A local average in the hard-core lattice gas on a two-dimensional net with coordination 3

The infinite net has sites A and B in each cell (x,y). The bonds are A–A(0,1), A–B, B–B(1,0) and their translates, where a bare letter means cell 0. Each site holds n = 0 or 1 particles. The Boltzmann weight has a factor (1 − nᵢnⱼ) for each bond and 2^nᵢ for each site. Bound ⟨nᵢ⟩ on site A, averaged over the lattice's symmetries, in any periodic Gibbs state.

Bounds are rounded outwards (lower ones down, upper ones up), and the gaps between them come from the printed numbers.

Averaging over lattice symmetries keeps a state Gibbs. In a Gibbs state any finite set of free sites has Boltzmann probabilities given its boundary (the Dobrushin–Lanford–Ruelle equations), but the boundary's distribution is unknown. So any quantity's average lies between its least and greatest conditional mean, and terms that average to zero by symmetry may be added to it first. The tables give these conditional means, with one boundary state for each distinct row of means, and in each ⟨X⟩ is the wanted average. Boundary states that break an exclusion, or leave the free sites no allowed state, cannot occur and are left out.

Let site 0 = A be free, with the boundary 1 = A(0,1), 2 = A(0,−1), 3 = B. Take X = n₀ and Y = (n₁ + n₂ + n₃)/3. By symmetry ⟨X⟩ = ⟨Y⟩.
boundary | odds 0:1 | X | Y | X − (2/3)(X − Y) | X − (2/5)(X − Y)
000 | 1:2 | 2/3 | 0 | 2/9 | 2/5
001 | 1:0 | 0 | 1/3 | 2/9 | 0.133
011 | 1:0 | 0 | 2/3 | 0.444 | 0.267
111 | 1:0 | 0 | 1 | 0.667 | 2/5
X − (2/3)(X − Y) is least at 000 and 001, so ⟨X⟩ ≥ 2/9. X − (2/5)(X − Y) is greatest at 000 and 111, so ⟨X⟩ ≤ 2/5.

Let sites 0 = A and 1 = A(0,1) be free, with the boundary 2 = A(0,−1), 3 = B, 4 = A(0,2), 5 = B(0,1). Take X = (n₀ + n₁)/2, Y = (n₂ + n₃ + n₄ + n₅)/4, V = (n₀n₅ + n₁n₃)/2 and W = (n₂n₃ + n₄n₅)/2. By symmetry ⟨X⟩ = ⟨Y⟩ and ⟨V⟩ = ⟨W⟩.
boundary | odds 00:01:10 | X | Y | V | W | X − (4/9)(X − Y) + (2/9)(V − W) | X − (3/22)(X − Y) + (1/14)(V − W)
0000 | 1:2:2 | 2/5 | 0 | 0 | 0 | 2/9 | 0.345
0001 | 1:0:2 | 1/3 | 1/4 | 1/3 | 0 | 0.370 | 213/616
0010 | 1:0:2 | 1/3 | 1/4 | 0 | 0 | 0.296 | 0.322
0011 | 1:0:2 | 1/3 | 1/2 | 1/3 | 1/2 | 0.370 | 0.344
0101 | 1:0:0 | 0 | 1/2 | 0 | 0 | 2/9 | 0.068
0111 | 1:0:0 | 0 | 3/4 | 0 | 1/2 | 2/9 | 0.067
1111 | 1:0:0 | 0 | 1 | 0 | 1 | 2/9 | 0.065
X − (4/9)(X − Y) + (2/9)(V − W) is least at 0000, 0101 and two other rows, so ⟨X⟩ ≥ 2/9. X − (3/22)(X − Y) + (1/14)(V − W) is greatest at 0001, so ⟨X⟩ ≤ 213/616.

Let sites 0 = A, 1 = A(0,1) and 2 = A(0,2) be free, with the boundary 3 = A(0,−1), 4 = B, 5 = B(0,1), 6 = A(0,3), 7 = B(0,2). Take X = (n₀ + n₂)/2, Y = (n₁ + n₃ + n₄ + n₅ + n₆ + n₇)/6, V = n₁ and W = n₅. By symmetry ⟨X⟩ = ⟨Y⟩, ⟨X⟩ = ⟨V⟩ and ⟨X⟩ = ⟨W⟩.
boundary | odds 000:001:010:100:101 | X | Y | V | W | X − (7/8)(X − Y) + (3/25)(X − V) + (6/31)(X − W) | X − (24/47)(X − V) − (2/53)(X − W)
00000 | 1:2:2:2:4 | 6/11 | 1/33 | 2/11 | 0 | 0.244 | 0.339
00001 | 1:0:2:2:0 | 1/5 | 7/30 | 2/5 | 0 | 0.24388 | 0.295
00011 | 1:0:2:2:0 | 1/5 | 2/5 | 2/5 | 0 | 0.390 | 0.295
00100 | 1:2:0:2:4 | 2/3 | 1/6 | 0 | 1 | 0.245 | 0.339
00101 | 1:0:0:2:0 | 1/3 | 1/3 | 0 | 1 | 0.244 | 0.188
00111 | 1:0:0:2:0 | 1/3 | 1/2 | 0 | 1 | 0.390 | 0.188
01001 | 1:0:2:0:0 | 0 | 4/9 | 2/3 | 0 | 0.309 | 16/47
01011 | 1:0:2:0:0 | 0 | 11/18 | 2/3 | 0 | 0.455 | 16/47
01101 | 1:0:0:0:0 | 0 | 1/2 | 0 | 1 | 0.244 | 0.038
01111 | 1:0:0:0:0 | 0 | 2/3 | 0 | 1 | 0.390 | 0.038
11011 | 1:0:2:0:0 | 0 | 7/9 | 2/3 | 0 | 0.601 | 16/47
11111 | 1:0:0:0:0 | 0 | 5/6 | 0 | 1 | 0.536 | 0.038
X − (7/8)(X − Y) + (3/25)(X − V) + (6/31)(X − W) is least at 00001, so ⟨X⟩ ≥ 0.2438. X − (24/47)(X − V) − (2/53)(X − W) is greatest at 01001, 01011 and 11011, so ⟨X⟩ ≤ 16/47.

Using every such identity gives a linear program for the boundary states' probabilities. Each row below adds one set of free sites, which replaces any that it contains. Gaps are relative to |⟨nᵢ⟩|, which is 0.295 at the last row's midpoint.
region added | unknowns | ⟨nᵢ⟩ ≥ | ⟨nᵢ⟩ ≤ | gap | time
each single site | 6 | 0.222 | 0.400 | 60% | <0.01 s
A, B | 6 | 0.222 | 0.353 | 44% | <0.01 s
A, A(0,1) | 16 | 0.222 | 0.340 | 40% | <0.01 s
A, A(0,1), A(0,2) | 26 | 0.243 | 0.340 | 33% | 0.01 s
A, B, A(0,1) | 44 | 0.262 | 0.340 | 26% | 0.02 s
A, A(0,1), B(0,1), A(0,2) | 30 | 0.273 | 0.340 | 23% | <0.01 s
A, B, A(0,1), A(0,2), B(0,2) | 78 | 0.274 | 0.328 | 18% | 0.03 s
A, B(−1,1), A(0,1), B(0,1), B(1,1), A(0,2) | 103 | 0.277 | 0.315 | 13% | 0.04 s
A, B, A(0,1), A(0,2), A(0,3), A(0,4), B(0,4) | 279 | 0.278 | 0.312 | 12% | 0.2 s
A, A(0,1), A(0,2), A(0,3), B(0,3), A(0,4), A(0,5), A(0,6) | 687 | 0.280 | 0.309 | 9.8% | 1 s

In row 8, the range is [0.153, 0.401] from one region and its own symmetries alone, [0.271, 0.331] with identities between single sites and [0.277, 0.315] with those between pairs. The largest shifts, in total variation, that each neighbour alone can cause in a site's distribution sum to as much as 3×2/3 = 2.00, so Dobrushin's criterion does not apply. With the weight 2^(nᵢ) changed to w^(nᵢ), row 8 gives [0.250, 0.270] at w = 5/4, [0.261, 0.287] at w = 3/2, [0.295, 0.355] at w = 3 and [0.312, 0.402] at w = 5.